Which solvable potential comes closest to the Hellmann pseudopotential in two dimensions?

In the continuum in two dimensions, H = −½∇² + V(r) in atomic units, with V(r) = −1/r + 0.5e^(−r)/r. With n radial nodes, bound the levels (n = 0, m = 0), (n = 0, |m| = 2), (n = 1, |m| = 1) and (n = 2, m = 0) by pointwise comparison with solvable potentials. Errors, in brackets, are relative to the binding energy.

Bounds are rounded outwards (lower ones down, upper ones up). Errors and the gap come from the printed numbers.

Let U be V plus the centrifugal term. If U − W ≥ c everywhere, min–max puts each level above c plus W's level, and U − W ≤ c puts it below. Each c is proved in interval arithmetic, for rounded parameters. Only some of the forms tried are listed. On each side the last is the best, leaving aside any that barely improves on a simpler one. Errors are measured from the middle of the node count's interval.

For n = 0, m = 0, U = −1/r + 0.5e^(−r)/r − 0.125/r², and a validated node count gives −0.8399 < E < −0.8398.
- The Coulomb form, W = ½[s(s − 1)/r² − b/r], has the level ½[−b²/(2n + 2s)²]. With s = 0.5 and b = 1.08: W = −0.125/r² − 0.54/r and U − W ≥ −0.3139, tightest at r ≈ 0.47. Adding ½[−(1.08/1)²] ≈ −0.5832 gives E ≥ −0.898 (6.9%).
- From below, the search found no gain from moving s away from 0.5 in the Coulomb form.
- The oscillator form, W = ½[s(s − 1)/r² + b²r²], has the level ½[b(4n + 2s + 1)]. With s = 0.5 and b = 0.51: W = −0.125/r² + 0.13005r² and U − W ≤ −0.881, tightest at r ≈ 1.4. Adding ½[0.51·2] ≈ 0.5100 gives E ≤ −0.371 (56%).
- Coulomb, with s = 0.5 and b = 1: W = −0.125/r² − 0.5/r and U − W ≤ 0, tightest at r = ∞. Adding ½[−(1/1)²] ≈ −0.5000 gives E ≤ −0.500 (40%).
- From above, the search found no gain from moving s away from 0.5 in the Coulomb and oscillator forms.
The gap is 47%. This is how far the two best curves lie from U:
r | 0.099 | 0.31 | 0.76 | 1.5 | 2.5
probability inside r | 2% | 15% | 50% | 85% | 98%
Coulomb, below | 0.242 | 0.013 | 0.016 | 0.082 | 0.146
Coulomb, above | 0.476 | 0.430 | 0.350 | 0.259 | 0.184

For n = 0, |m| = 2, U = −1/r + 0.5e^(−r)/r + 1.875/r², and a validated node count gives −0.078727 < E < −0.078726.
- Coulomb, with s = 2.5 and b = 1.99: W = 1.875/r² − 0.995/r and U − W ≥ −0.00066, tightest at r ≈ 6.6. Adding ½[−(1.99/5)²] ≈ −0.07920 gives E ≥ −0.0799 (1.5%).
- Oscillator, with s = 2.5 and b = 0.0365: W = 1.875/r² + 0.000666125r² and U − W ≤ −0.16504, tightest at r ≈ 9.1. Adding ½[0.0365·6] ≈ 0.10950 gives E ≤ −0.0555 (30%).
- Kratzer, with s = 2.63 and b = 2.15: W = 2.14345/r² − 1.075/r and U − W ≤ 0.005306, tightest at r ≈ 6.8. Adding ½[−(2.15/5.26)²] ≈ −0.083536 gives E ≤ −0.07823 (0.63%).

For n = 1, |m| = 1, U = −1/r + 0.5e^(−r)/r + 0.375/r², and a validated node count gives −0.07325 < E < −0.07324.
- Coulomb, with s = 1.5 and b = 1.99: W = 0.375/r² − 0.995/r and U − W ≥ −0.00066, tightest at r ≈ 6.6. Adding ½[−(1.99/5)²] ≈ −0.07920 gives E ≥ −0.0799 (9.1%).
- Oscillator, with s = 1.5 and b = 0.0152: W = 0.375/r² + 0.00011552r² and U − W ≤ −0.09204, tightest at r ≈ 16. Adding ½[0.0152·8] ≈ 0.06080 gives E ≤ −0.0312 (57%).
- Kratzer, with s = 1.71 and b = 2.09: W = 0.60705/r² − 1.045/r and U − W ≤ 0.00219, tightest at r ≈ 1.3 and 10. Adding ½[−(2.09/5.42)²] ≈ −0.07435 gives E ≤ −0.0721 (1.6%).

For n = 2, m = 0, U = −1/r + 0.5e^(−r)/r − 0.125/r², and a validated node count gives −0.06651 < E < −0.06650.
- Coulomb, with s = 0.5 and b = 1.99: W = −0.125/r² − 0.995/r and U − W ≥ −0.00066, tightest at r ≈ 6.6. Adding ½[−(1.99/5)²] ≈ −0.07920 gives E ≥ −0.0799 (20%).
- Coulomb, with s = 0.5 and b = 1: W = −0.125/r² − 0.5/r and U − W ≤ 0, tightest at r = ∞. Adding ½[−(1/5)²] ≈ −0.02000 gives E ≤ −0.0200 (70%).
- Kratzer, with s = 1.14 and b = 2.04: W = 0.0798/r² − 1.02/r and U − W ≤ 0.00049, tightest at r ≈ 1.1 and 21. Adding ½[−(2.04/6.28)²] ≈ −0.05276 gives E ≤ −0.0522 (22%).

By these comparisons, the step from (n = 0, |m| = 2) up to (n = 1, |m| = 1) is between −0.0017 and 0.0078, which leaves their order open.